Two-electron density-matrix bounds for quintet CoF₃, (14e, 10o)

The model geometry, chosen for the quintet, is planar D3h, with these bond lengths in Å: each Co–F 1.75. H is the Coulomb Hamiltonian of 14 electrons in the 10 natural orbitals of a ⁵A₁ CASSCF/cc-pVDZ solution, with 20 inner orbitals (11 a₁, 3 b₁, 6 b₂) kept full. This finite model is defined by its integrals in double precision, and its lower bounds say nothing about the continuum.

Orbitals (C2v labels; main atomic weights; outer means beyond the valence shells):
1 (a₂): π(Co–F2, Co–F3); F2/F3 2p 94%
2 (b₁): π(Co–F1); F1 2p 63%, F2/F3 2p 31%
3 (a₁): σ(Co–F1); F2/F3 2p 46%, F1 2p 38%
4 (b₂): mixed; F2/F3 2p 65%, F1 2p 18%
5 (a₁): Co 3d
6 (a₁): σ*(Co–F1); Co 3d 82%, F2/F3 2p 8%
7 (b₂): mixed; Co 3d 82%, F2/F3 2p 12%
8 (a₂), 9 (b₁): Co 3d
10 (a₁): outer Co d

The determinant Φ with occupations |2222211110⟩ and unpaired spins up lies at −1679.8083 hartree. E is H's lowest quintet eigenvalue, in millihartree (mEh) from there, and −E will be called the correlation energy. How closely does each positivity condition bound E, and what does it forbid?

Energy bounds are rounded outwards (lower ones down, upper ones up). The gaps and percentages that follow come from the printed numbers, and are rounded down where marked ≥.

⟨H⟩ is linear in the one- and two-electron density matrices (the moments), so its minimum under conditions that every state obeys is a lower bound, here certified in interval arithmetic. The minimizing moments are called the optimum. With annihilators a, occupations n = a†a and their total N, ⟨B†B⟩ ≥ 0 for any linear combination B of monomials aa (D), a†a† (Q) or a†a (G). For aaa (T1) or a†aa (T2), the three-electron terms cancel in ⟨B†B + BB†⟩ ≥ 0. T2′ is ⟨B†B + CC†⟩ ≥ 0, where C is of type a†aa and B adds single annihilators to it. The moments are averaged over the quintet (Ψ's below, too), and obey the sum rules ⟨S²⟩ = 6 and ⟨X(N − 14)⟩ = 0 for X = 1 or a†a. So the 14 electrons form 25 singlet and 66 triplet pairs, and the 6 holes 3 and 12. The 722 distinct moments fill blocks of these sizes.
operators | A₁ | A₂ | B₁ | B₂
D, Q, spin 0 | 19 | 12 | 12 | 12
D, Q, spin 1 | 9 | 12 | 12 | 12
G, spin 0 | 28 | 24 | 24 | 24
G, spin 1 | 28 | 24 | 24 | 24
T1, spin 1/2 | 84 | 82 | 82 | 82
T1, spin 3/2 | 24 | 32 | 32 | 32
T2, spin 1/2 | 256 | 248 | 248 | 248
T2, spin 3/2 | 108 | 114 | 114 | 114

H couples Φ by V = 166 mEh to a function with occupations |2222011112⟩ that lies Δ = 2909 above it, so those two alone reach about Δ/2 − √(V² + Δ²/4) = −9.4. Full CI (594 ⁵A₁ functions) gives a state Ψ with the leading weights |2222211110⟩ 0.984, |2222011112⟩ 0.0028, |2211222110⟩ 0.0026, |2212121111⟩ 0.0018, |2221112111⟩ 0.0018, |2222111111⟩ 0.0012 and occupations 1.997, 1.997, 1.993, 1.993, 1.987, 1.007, 1.007, 1.003, 1.003, 0.012. Ψ proves E ≤ −29.777 and is numerically exact, so a lower bound's gap to that is its own slack. Among cheaper upper bounds, CISD (117 functions) gives −27.86, CISDT (377 functions) gives −29.582 and CISDTQ (552 functions) gives −29.762, with excitations counted by orbital occupations.

In the ladder, Pauli caps each spin orbital at one electron. An eigenvalue is the least value of a condition's mean square over B with coefficients of norm 1, and the last column has those below −10⁻⁵ of the next two conditions, at each optimum.
conditions | E ≥ | gap | gap over −E | seconds | eigenvalues
D | −17414 | 17384.223 | 58381% | 0.2 | Q −6.0, G −35
D+Pauli | −15577 | 15547.223 | 52212% | 0.3 | Q −1.0, G −11
DQ | −600 | 570.223 | 1915% | 0.2 | G −0.99, T1 −0.26
DG | −113.2 | 83.423 | 280% | 0.3 | Q −0.31, T1 −0.31
DQG | −34.35 | 4.573 | 15% | 0.4 | T1 −0.0020, T2 −0.0036
DQG+T1 | −32.91 | 3.133 | 11% | 1.2 | T2 −0.0038, T2′ −0.0042
DQG+T2 | −31.312 | 1.535 | 5.2% | 9.1 | T1 −0.00079, T2′ −0.00090
DQG+T1+T2 | −30.976 | 1.199 | 4.0% | 11 | T2′ −0.00076
DQG+T1+T2′ | −30.086 | 0.309 | 1.0% | 10 | –

D alone lets orbital 5 [Co 3d] hold 6.05 electrons, and Pauli closes 11% of the D gap.

The D+Pauli optimum violates Q, for example on orbital 9 [Co 3d]. For B = a†₉↑a†₉↓, B†B = (1−n₉↑)(1−n₉↓) = 1 − n₉↑ − n₉↓ + n₉↑n₉↓ has the rounded mean 0.000 in Ψ, but −0.971 in that optimum. In all, Q closes 96% of the D+Pauli gap. Imposing this inequality alone gives E ≥ −15538, or 0.3% of the gain from Q.

The DQ optimum violates G, for example on orbitals 6 [σ*(Co–F1)] and 8 [Co 3d]. For B = a†₈↑a₆↑, B†B = n₆↑(1−n₈↑) = n₆↑ − n₆↑n₈↑ has the mean 0.168 in Ψ, but −0.129 in that optimum. In all, G closes 99.2% of the DQ gap. Imposing this inequality alone gains next to nothing. All of G on these 2 orbitals gives E ≥ −598, or 0.4% of the gain from G.

The DG optimum violates Q, for example on orbital 5 [Co 3d]. For B = a†₅↑a†₅↓, B†B = (1−n₅↑)(1−n₅↓) = 1 − n₅↑ − n₅↓ + n₅↑n₅↓ has the mean 0.003 in Ψ, but −0.108 in that optimum. In all, Q closes 95% of the DG gap. Imposing this inequality alone gives E ≥ −107.5, or 7.2% of the gain from Q.

The DQG optimum violates T1, for example on orbitals 5 [Co 3d] and 10 [outer Co d]. For B = a₁₀↑a₅↓a₅↑ (braces are anticommutators), {B†, B} = n₅↑n₅↓n₁₀↑ + (1−n₅↑)(1−n₅↓)(1−n₁₀↑) = 1 − n₅↑ − n₅↓ − n₁₀↑ + n₅↑n₅↓ + n₅↑n₁₀↑ + n₅↓n₁₀↑ has the rounded mean 0.0000 in Ψ, but −0.0009 in that optimum. In all, T1 closes 31% of the DQG gap. Imposing this inequality alone gives E ≥ −34.17, or 13% of the gain from T1. All of T1 on these 2 orbitals gives E ≥ −34.17, or 13% of that gain.

The DQG optimum violates T2, for example on orbitals 5 [Co 3d], 6 [σ*(Co–F1)] and 10 [outer Co d]. Take B₁ = a†₆↓a₁₀↑a₆↑ and B₂ = a†₁₀↓a₁₀↑a₅↑.
rounded mean of | Ψ | DQG
{B₁†, B₁} = n₆↑(1−n₆↓)n₁₀↑ + (1−n₆↑)n₆↓(1−n₁₀↑) = n₆↓ − n₆↑n₆↓ + n₆↑n₁₀↑ − n₆↓n₁₀↑ | 0.4964 | 0.4959
{B₂†, B₂} = n₅↑n₁₀↑(1−n₁₀↓) + (1−n₅↑)(1−n₁₀↑)n₁₀↓ | 0.0008 | 0.0000
{B₁†, B₂} = −[n₁₀↑ + (1−n₁₀↑)]a†₆↑a†₁₀↓a₆↓a₅↑ = −a†₆↑a†₁₀↓a₆↓a₅↑ | 0.0108 | 0.0162
In the last column B₂ has a mean square of about zero, which by Cauchy–Schwarz leaves no room for such a cross term. For B = B₁ − 19B₂, ⟨B†B + BB†⟩ = 0.4959 + 361×0.0000 − 38×0.0162 = −0.1197, against 0.3748 in Ψ. In all, T2 closes 66% of the DQG gap. Imposing this 2×2 block alone gives E ≥ −34.33, or 0.7% of the gain from T2. All of T2 on these 3 orbitals gives E ≥ −34.26, or 3.0% of that gain.

The DQG+T1 optimum violates T2, for example on orbitals 5 [Co 3d], 7 [mixed], 8, 9 [Co 3d] and 10 [outer Co d]. Take B₁ = a†₈↓a₁₀↑a₉↓, B₂ = a†₈↑a₁₀↑a₉↑, B₃ = a†₇↓a₁₀↑a₅↓ and B₄ = a†₇↑a₁₀↑a₅↑.
rounded mean of | Ψ | DQG+T1
{B₁†, B₁} = (1−n₈↓)n₉↓n₁₀↑ + n₈↓(1−n₉↓)(1−n₁₀↑) = n₈↓ − n₈↓n₉↓ − n₈↓n₁₀↑ + n₉↓n₁₀↑ | 0.16711 | 0.16917
{B₂†, B₂} = (1−n₈↑)n₉↑n₁₀↑ + n₈↑(1−n₉↑)(1−n₁₀↑) | 0.16711 | 0.16917
{B₃†, B₃} = n₅↓(1−n₇↓)n₁₀↑ + (1−n₅↓)n₇↓(1−n₁₀↑) | 0.00303 | 0.00403
{B₄†, B₄} = n₅↑(1−n₇↑)n₁₀↑ + (1−n₅↑)n₇↑(1−n₁₀↑) | 0.00072 | 0.00171
{B₁†, B₂} = −[n₁₀↑ + (1−n₁₀↑)]a†₈↑a†₉↓a₉↑a₈↓ = −a†₈↑a†₉↓a₉↑a₈↓ | −0.16569 | −0.16279
{B₁†, B₃} = [n₁₀↑ + (1−n₁₀↑)]a†₇↓a†₉↓a₈↓a₅↓ = a†₇↓a†₉↓a₈↓a₅↓ | 0.00003 | 0.00197
{B₁†, B₄} = [n₁₀↑ + (1−n₁₀↑)]a†₇↑a†₉↓a₈↓a₅↑ = a†₇↑a†₉↓a₈↓a₅↑ | 0.00001 | 0.00096
{B₂†, B₃} = [n₁₀↑ + (1−n₁₀↑)]a†₇↓a†₉↑a₈↑a₅↓ = a†₇↓a†₉↑a₈↑a₅↓ | 0.00001 | 0.00096
{B₂†, B₄} = [n₁₀↑ + (1−n₁₀↑)]a†₇↑a†₉↑a₈↑a₅↑ = a†₇↑a†₉↑a₈↑a₅↑ | 0.00003 | 0.00197
{B₃†, B₄} = −[n₁₀↑ + (1−n₁₀↑)]a†₅↓a†₇↑a₇↓a₅↑ = −a†₅↓a†₇↑a₇↓a₅↑ | 0.00003 | −0.00164
For B = B₁ + B₂ − 2B₃ − 3B₄, the last column gives ⟨B†B + BB†⟩ = 0.16917 + 0.16917 + 4×0.00403 + 9×0.00171 − 2×0.16279 − 4×0.00197 − 6×0.00096 − 4×0.00096 − 6×0.00197 − 12×0.00164 = −0.00471, against 0.02140 in Ψ. In all, T2 closes 62% of the DQG+T1 gap. Imposing this 4×4 block alone gains next to nothing. All of T2 on these 5 orbitals gives E ≥ −32.68, or 12% of the gain from T2.

T2′ closes 74% of the DQG+T1+T2 gap. Its eigenvalue −0.00076 at that optimum belongs to B = 0.90 a₁₀↑ + …

The optima's moments, here and above, are uncertified. In this selection, n with no arrow counts both spins, and S is an orbital's spin.
rounded mean of | Ψ | DQG+T1+T2′ | DQG+T1 | DQG | DQ
n₁, n₂ | 1.997 | 1.997 | 1.995 | 1.995 | 1.746
n₃, n₄ | 1.993 | 1.993 | 1.992 | 1.992 | 1.793
n₅ | 1.987 | 1.986 | 1.975 | 1.977 | 1.210
n₆, n₇ | 1.007 | 1.007 | 1.007 | 1.007 | 1.205
n₈, n₉ | 1.003 | 1.003 | 1.011 | 1.010 | 1.586
n₁₀ | 0.012 | 0.013 | 0.015 | 0.016 | 0.131
a†₁₀↑a†₁₀↓a₅↓a₅↑ | −0.053 | −0.054 | −0.066 | −0.072 | −0.119
S₈·S₉ | 0.249 | 0.248 | 0.244 | 0.245 | 0.032
S₆·S₉ | 0.248 | 0.248 | 0.246 | 0.246 | 0.003

So −30.086 ≤ E ≤ −29.777. CISD provably holds at least 27.86/34.35 ≥ 81.1% of the correlation energy by DQG, and 27.86/30.086 ≥ 92.6% by DQG+T1+T2′.